Three-photon Rabi model with a Kerr term: bounds on ⟨a†²a²⟩

A doublet (σz = ±1, σ₊ = σ₋† = |↑⟩⟨↓|) couples to an untruncated oscillator a. In units of a's quantum,
H = a†a + σz + 0.2a†²a² + 0.15(a³ + a†³)(σ₊ + σ₋).
Enclose ⟨a†²a²⟩ in the lowest of the states that H connects to |0,↓⟩ (no quanta).

Bounds are rounded outwards (lower ones down, upper ones up), and pivots are rounded down. Widths come from the printed numbers.

a³σ₊ annihilates |0,↓⟩, and a†³σ₊ and a†³σ₋ alternately generate |0,↓⟩, |3,↑⟩, |6,↓⟩, |9,↑⟩, |12,↓⟩, …. In this chain d(n) = ⟨n|H|n⟩ and β(n) = ⟨n−1|H|n⟩², counting sites from 0.
|6j,↓⟩: d(2j) = 6j − 1 + 0.2(6j)(6j−1) = 7.2j² + 4.8j − 1, β(2j) = 0.0225(6j)(6j−1)(6j−2).
|6j+3,↑⟩: d(2j+1) = (6j+3) + 1 + 0.2(6j+3)(6j+2) = 7.2j² + 12j + 5.2, β(2j+1) = 0.0225(6j+3)(6j+2)(6j+1).
Thus d = −1, 5.2, 11, 24.4, 37.4, 58, 78.2, 106, … and β = 0, 0.135, 2.7, 11.34, 29.7, 61.425, 110.16, 179.55, ….

The lowest state is a trial state for H + εa†²a², whose lowest level therefore obeys E(ε) ≤ E(0) + ε⟨a†²a²⟩. So E(0) is needed from above, and E(±ε) from below. The state ψ = (100, −6, 1) has Σψ² = 10037 and Σdψ² = −10000 + 187.2 + 11 = −9801.8, and the links subtract 2(600√0.135 + 6√2.7) ≥ 460.6, so ⟨H⟩ ≤ (−9801.8 − 460.6)/10037 ≤ −1.0224. Its own value of a†²a², (216 + 30)/10037 ≈ 0.0245, is no bound.

For ε = 0.05, d(2j) = 9j² + 4.5j − 1 and d(2j+1) = 9j² + 13.5j + 5.5. For any weight q > 0, a link can lower the energy by at most qψ(n)² + (β/q)ψ(n−1)², by a completed square. So H ≥ diag R, with R(n) = d(n) − q(n) − β(n+1)/q(n+1) and q(0) = 0. The weights q(2j) = 0.1(6j)(6j−1) and q(2j+1) = 0.1(6j+3)(6j+2) give
R(2j) = 9j² + 4.5j − 1 − 0.1(6j)(6j−1) − 0.225(6j+1) = 5.4j² + 3.75j − 1.225,
R(2j+1) = 9j² + 13.5j + 5.5 − 0.1(6j+3)(6j+2) − 0.225(6j+4) = 5.4j² + 9.15j + 4.
Beyond site 3, R(n) ≥ R(4) = 27.875 ≥ x = −1.0215, so there the pivots of H − x, eliminated inwards by p(n) = d(n) − x − β(n+1)/p(n+1), are at least q(n). From q(4) = 13.2, rounding down:
p(3): 29.0215 − 29.7/13.2 → 26.7715
p(2): 13.5215 − 11.34/26.7715 → 13.0979
p(1): 6.5215 − 2.7/13.0979 → 6.3153
p(0): 0.0215 − 0.135/6.3153 → 0.0001
All are positive, so E(0.05) ≥ −1.0215.

For ε = −0.05, d(2j) = 5.4j² + 5.1j − 1 and d(2j+1) = 5.4j² + 10.5j + 4.9. The same q gives R(2j) = 1.8j² + 4.35j − 1.225 and R(2j+1) = 1.8j² + 6.15j + 3.4. Beyond site 3, R(n) ≥ R(4) = 14.675 ≥ x = −1.024, and from q(4) = 13.2:
p(3): 21.824 − 29.7/13.2 → 19.574
p(2): 10.524 − 11.34/19.574 → 9.9446
p(1): 5.924 − 2.7/9.9446 → 5.6524
p(0): 0.024 − 0.135/5.6524 → 0.0001
So E(−0.05) ≥ −1.024.

Hence ⟨a†²a²⟩ ≥ (−1.0215 + 1.0224)/0.05 = 0.018 and ⟨a†²a²⟩ ≤ (−1.0224 + 1.024)/0.05 = 0.032. With more digits in the energies, and ⟨a†²a²⟩ ≈ 0.0249 as the scale:
last site kept | ε | lower | upper | width/⟨a†²a²⟩
1 | ±0.1 | −0.011 | 0.069 | 3.2
1 | ±0.01 | −0.34 | 0.40 | 30
1 | ±0.001 | −3.63 | 3.69 | 294
3 | ±0.1 | 0.0219 | 0.0293 | 0.30
3 | ±0.01 | 0.0242 | 0.0256 | 0.056
3 | ±0.001 | 0.0215 | 0.0283 | 0.27
6 | ±0.1 | 0.0219 | 0.0292 | 0.29
6 | ±0.01 | 0.02453 | 0.02523 | 0.028
6 | ±0.001 | 0.024839 | 0.024909 | 0.0028

The curvature −E″(0) ≈ 0.068 adds about 0.068|ε| to the width at small ε, while errors in the energies are divided by |ε|. From the row with last site 6 and ε = ±0.001, 0.024839 ≤ ⟨a†²a²⟩ ≤ 0.024909.